Building a superpotential for a hollow exponential well, one function at a time

In the continuum in three dimensions, H = −∇² + V(r) (ħ = 1, mass ½), with V(r) = −8r e^(−r). Bound the lowest level E with ℓ = 0 and with ℓ = 1 by factorizing H. Errors are relative to the binding energy.

Bounds are rounded outwards (lower ones down, upper ones up). Errors come from the printed numbers, unless stated otherwise.

For ℓ = 0 and any φ(r), let A = d/dr − 1/r + φ. On reduced radial functions H = A†A + L, where L = V + φ′ + 2φ/r − φ², so E ≥ inf L (Barta), as A†A ≥ 0. If the solution of Au = 0 has a finite norm and energy, it gives the upper bound ⟨L⟩. Maximizing inf L is a convex problem. Of 27 candidate terms, each step adds the one that does best and can be rounded and proved in interval arithmetic, with near ties going to the shorter formula. A few of the others, picked by rank, are compared with it, using unrounded and uncertified optima. The tables give each step's bounds, L at a few radii, and the time to round and prove the lower bound. Errors are measured from the middle of the node count's interval.

1. Alone, r/(25 + r²) leaves an error of 8.5%. Using r e^(−0.04r²) instead would make it 1.1 times as large, and using r e^(−0.2r) instead would make it 1.5 times as large. With φ = 14r/(25 + r²), L = 42/(25 + r²) − 8r e^(−r) − 224r²/(25 + r²)² ≥ −1.82, tightest at r ≈ 1.6. Here u = r (25 + r²)⁻⁷.
2. Adding r e^(−2r) removes 89% of the error. That gain would be 85% as large with r e^(−r²), under 1% with 1/√r and under 1% with a constant. With φ = 14.02r/(25 + r²) − 1.12r e^(−2r), L = 42.06/(25 + r²) − 8r e^(−r) − 224.6004r²/(25 + r²)² − 3.36e^(−2r) + 2.24r e^(−2r) + 31.4048r²e^(−2r)/(25 + r²) − 1.2544r²e^(−4r) ≥ −1.693, tightest at r ≈ 1.5 and 4.1. Here u = r (25 + r²)^(−7.01) exp(−0.28e^(−2r) − 0.56r e^(−2r)).
3. Adding r e^(−r²) removes 77% of the error. That gain would be 86% as large with 1/(0.5 + r), 65% with a constant and 7.6% with r e^(−0.2r). With φ = 13.96r/(25 + r²) − 1.06r e^(−2r) − 0.058r e^(−r²), φ′ = −13.96(5 + r)(r − 5)/(25 + r²)² + 1.06(2r − 1)e^(−2r) + 0.058(2r² − 1)e^(−r²) and L ≥ −1.6804, tightest at r ≈ 1.8.

A validated node count gives −1.67666198 < E < −1.67666197.
step | lower | error | upper | error | L(0.3) | L(0.97) | L(1.6) | L(2.5) | L(4) | time
1 | −1.82 | 8.5% | −1.663 | 0.81% | −0.14 | −1.64 | −1.82 | −1.73 | −1.69 | 10 ms
2 | −1.693 | 0.97% | −1.676574 | 0.0052% | −1.581 | −1.666 | −1.692 | −1.676 | −1.692 | 40 ms
3 | −1.6804 | 0.22% | −1.6766587 | 0.00020% | −1.6590 | −1.6772 | −1.6796 | −1.6719 | −1.6796 | 80 ms

Refitting without one term multiplies the final unrounded error by 290 (r/(25 + r²)), 9.7 (r e^(−2r)) and 4.4 (r e^(−r²)).

For ℓ = 1, L = V + φ′ + 4φ/r − φ².

1. Alone, r e^(−0.04r²) leaves an error of 4.0%. Using r e^(−0.2r) instead would make it 2.0 times as large, and using r/(25 + r²) instead would make it 2.3 times as large. With φ = 0.54r e^(−0.04r²), L = 2.7e^(−0.04r²) − 0.0432r²e^(−0.04r²) − 0.2916r²e^(−0.08r²) − 8r e^(−r) ≥ −0.861, tightest at r ≈ 1.8 and 3.2.
2. Adding r e^(−2r) removes 33% of the error. That gain would be 65% as large with r/(0.25 + r²). With φ = 0.538r e^(−0.04r²) − 0.5r e^(−2r), L = 2.69e^(−0.04r²) − 0.04304r²e^(−0.04r²) − 0.289444r²e^(−0.08r²) − 8r e^(−r) − 2.5e^(−2r) + r e^(−2r) + 0.538r²e^(−r(2 + 0.04r)) − 0.25r²e^(−4r) ≥ −0.85, tightest at r ≈ 1.5 and 3.3.
3. Adding r e^(−0.2r) removes 55% of the error. That gain would be 77% as large with r/√(4 + r²). With φ = 0.25r e^(−0.04r²) − 0.79r e^(−2r) + 0.3774r e^(−0.2r), φ′ = 0.01(25 − 2r²)e^(−0.04r²) + 0.79(2r − 1)e^(−2r) + 0.07548(5 − r)e^(−0.2r) and L ≥ −0.8378, tightest at r ≈ 1.7 and 3.6.

A validated node count gives −0.8278 < E < −0.8277.
step | lower | error | upper | error | L(0.7) | L(1.5) | L(2.3) | L(3.3) | L(5) | time
1 | −0.861 | 4.0% | u ∉ L² | – | −0.291 | −0.847 | −0.855 | −0.860 | −0.660 | 10 ms
2 | −0.85 | 2.7% | u ∉ L² | – | −0.688 | −0.848 | −0.834 | −0.850 | −0.655 | 30 ms
3 | −0.8378 | 1.2% | u ∉ L² | – | −0.7417 | −0.8352 | −0.8304 | −0.8356 | −0.7695 | 60 ms

At step 2 the dual optimum (uncertified), the lowest-energy distribution that these terms can't rule out, puts probabilities 0.44 and 0.56 at r ≈ 1.42 and 3.25. Its ⟨r⟩ ≈ 2.44 and ⟨V⟩ ≈ −1.77 compare with the true 2.43 and −1.79.